Extinction rate of a population with infection and death by isolation

Each site of an infinite chain is empty (0) or holds a particle (1). Strings of adjacent sites change as follows:
1 → 0 at rate 1
10 → 11 and 01 → 11 at rate 0.75 each
010 → 000 at rate 1
Bound the gap α above the empty state: the supremum of the rates at which the mean particle number decays exponentially from every finite start.

Bounds are rounded outwards (lower ones down, upper ones up). Percentages come from the printed bounds.

Let [w] count the occurrences of a pattern w, with * for any site, and let a prime denote the expected rate of change. Empty sites can be eliminated, as in [10] = [1] − [11]. Then
[1]′ = −0.5[1] + 0.5[11] − [111]
[11]′ = 1.5[1] − 3.5[11] + 1.5[1*1] − 1.5[111]
[1*1]′ = 1.5[11] − 4[1*1] + 0.5[111] + 1.5[1**1] + 0.25[1*11] + 0.25[11*1] − 2[1111]
[111]′ = 1.5[11] + 1.5[1*1] − 6[111] + 0.75[1*11] + 0.75[11*1] − 1.5[1111]

Lower bounds. These equations need not close. It is enough to find a combination F, at least a multiple of the particle number, with F′ ≤ −γF in every finite configuration; then α ≥ γ.
- F = [1] has F′ = −0.5[1] + 0.5[11] − [111]. On the configurations 1, 11, 101, 111, 1001, 1011, 1101, 1111, −F′/F is 0.50, 0.25, 0.50, 0.50, 0.50, 0.33, 0.33, 0.63. In general −F′ − 0.25F = 0.25[010] + 0.75[111] ≥ 0, so α ≥ 0.25.
- F = 50[1] + 2[11] − 3[1*1] − 10[111] = 39[1] + 8[01] + 3[001] + 13[011] has F′ = −22[1] − 1.5[11] + 5.5[111] − 4.5[1**1] − 8.25[1*11] − 8.25[11*1] + 21[1111]. On the configurations 1, 11, 101, 111, 1001, 1011, 1101, 1111, −F′/F is 0.44, 0.45, 0.45, 0.45, 0.49, 0.54, 0.54, 0.45. In general −F′ − 0.44F = 0.62[11] + 1.32[101] + 0.22[111] + 4.5[1001] + 12.75[1011] + 12.75[1101] ≥ 0, so α ≥ 0.44.

Upper bounds. Ending the process once its particles span more than 3 sites only speeds the decay. The shapes 1, 11, 101, 111 then have the generator G = [[−3.5,1.5,0,0], [2,−3.5,0,1.5], [4,0,−7,1.5], [0,2,1,−4.5]]. The vector f = (16, 26, 16, 20) has −Gf = (17, 29, 18, 22) ≤ 1.13f, so α ≤ 1.13. Widths 2, 4, 6, 9, 12 with f optimized give 1.77, 0.800, 0.574, 0.490, 0.4722 (the last in 4 s).

An F with F′ ≥ −γF likewise gives α ≤ γ. Linear programs over the patterns up to each length, verified in integers, give:
length | α ≥ | α ≤ | seconds
1 | 0.250 | 1.00 | 0.2
2 | 0.250 | 0.863 | 0.2
3 | 0.448 | 0.596 | 0.2
4 | 0.461 | 0.533 | 0.2
5 | 0.4656 | 0.503 | 0.3
6 | 0.4667 | 0.488 | 0.7
8 | 0.4671 | 0.4741 | 9.7

So 0.4671 ≤ α ≤ 0.4722, a width of 1.1% of the upper bound. Counts of single sites reach 53% of the upper bound.